Bazley's bounds for two electrons on a 3-sphere

Two electrons on the surface of a 3-sphere in ℝ⁴ have H = −½(∇₁² + ∇₂²) + V, with V = 3/r along the chord r, for unit radius. For a radius of 3 bohr the energy is E/9 hartree. E is the second level of symmetry ³Pᵉ, whose states are functions of r times x₁y₂ − x₂y₁.

Bounds are rounded outwards (lower ones down, upper ones up). Gaps and other percentages come from the printed numbers.

Write the state as f(r) times the free state with orbital momenta 1 and 1. On f, H = 3 + K + V, and means ⟨…⟩ have the weight r⁴(4 − r²)^(3/2) on [0, 2]. Here Krᵏ = ¼k(k + 8) rᵏ − k(k + 3) rᵏ⁻², so Kr² = −10 + 5r² and Kr⁴ = −28r² + 12r⁴. ⟨Krᵏ⟩ = 0 and ⟨r⟩ = μ = (4096/945)/π ≈ 1.379680 give ⟨r⁻¹⟩ = (9/16)μ, ⟨r²⟩ = 2, ⟨r³⟩ = (24/11)μ, ⟨r⁴⟩ = 14/3, ⟨r⁵⟩ = (768/143)μ, ⟨r⁶⟩ = 12, ⟨r⁷⟩ = (2048/143)μ, ⟨r⁸⟩ = 33 and ⟨r⁹⟩ = (98304/2431)μ.

K has eigenfunctions f₀ = 1, f₁ = 1 − (1/2)r² and f₂ = 1 − (6/5)r² + (3/10)r⁴, at 0, 5 and 12, and ⟨f₁²⟩ = ⟨1 − r² + (1/4)r⁴⟩ = 1 − 2 + 7/6 = 1/6 and ⟨f₂²⟩ = ⟨1 − (12/5)r² + (51/25)r⁴ − (18/25)r⁶ + (9/100)r⁸⟩ = 1 − 24/5 + 238/25 − 216/25 + 297/100 = 1/20. If P projects on the first n, Schwarz's inequality gives Bazley's V ≥ P(PV⁻¹P)⁻¹P. K plus this smaller operator is an n × n matrix with all other levels untouched, so its levels are lower bounds. V⁻¹ = r/3 needs
⟨f₀|r|f₀⟩ = ⟨r⟩ = μ
⟨f₀|r|f₁⟩ = ⟨r − (1/2)r³⟩ = μ − (12/11)μ = −(1/11)μ
⟨f₁|r|f₁⟩ = ⟨r − r³ + (1/4)r⁵⟩ = μ − (24/11)μ + (192/143)μ = (23/143)μ
⟨f₀|r|f₂⟩ = ⟨r − (6/5)r³ + (3/10)r⁵⟩ = μ − (144/55)μ + (1152/715)μ = −(1/143)μ
⟨f₁|r|f₂⟩ = ⟨r − (17/10)r³ + (9/10)r⁵ − (3/20)r⁷⟩ = μ − (204/55)μ + (3456/715)μ − (1536/715)μ = −(17/715)μ
⟨f₂|r|f₂⟩ = ⟨r − (12/5)r³ + (51/25)r⁵ − (18/25)r⁷ + (9/100)r⁹⟩ = μ − (288/55)μ + (39168/3575)μ − (36864/3575)μ + (221184/60775)μ = (2887/60775)μ.
Normalized, V⁻¹ ≈ [[0.4599, −0.1024, −0.01438], [−0.1024, 0.4438, −0.1198], [−0.01438, −0.1198, 0.4369]], which is inverted before rounding.
For n = 2, inverting and adding K gives [[2.2922, 0.5289], [0.5289, 7.3752]], with second eigenvalue 4.8337 + √(2.5415² + 0.5289²) ≈ 7.430 < 12, so E − 3 ≥ 7.429.
For n = 3, inverting and adding K gives [[2.315, 0.599, 0.240], [0.599, 7.588, 0.729], [0.240, 0.729, 14.497]], with second eigenvalue 7.574 < 21, so E − 3 ≥ 7.573.

From above, ⟨1/r − (1/2)r⟩ = (9/16)μ − (1/2)μ = (1/16)μ and ⟨1/r − r + (1/4)r³⟩ = (9/16)μ − μ + (6/11)μ = (19/176)μ give the Ritz matrix [[2.328, 0.634], [0.634, 7.681]], with second eigenvalue 5.0045 + √(2.6765² + 0.634²) ≈ 7.755. Here are the bounds on E − 3, with gaps relative to V's shift of this level, about 2.62.
n | lower | upper | gap
2 | 7.429 | 7.755 | 12%
3 | 7.573 | 7.629 | 2.1%
4 | 7.600 | 7.620 | 0.76%
8 | 7.6151 | 7.6168 | 0.065%
16 | 7.61648 | 7.61662 | 0.0053%
32 | 7.6166019 | 7.6166112 | 0.00035%
The last step divides the gap by 0.0053/0.00035 ≈ 15 ≈ 2^3.9, and 98% of the rest is the lower bound's, measured from the middle of the final enclosure. Even functions miss the cusp f′(0)/f(0) = 3/4. Inner projections and Rayleigh–Ritz on 6 powers of r, odd ones included (20 ms), give 7.6166110070 ≤ E − 3 ≤ 7.6166110083. Altogether 10.6166110070 ≤ E ≤ 10.6166110083.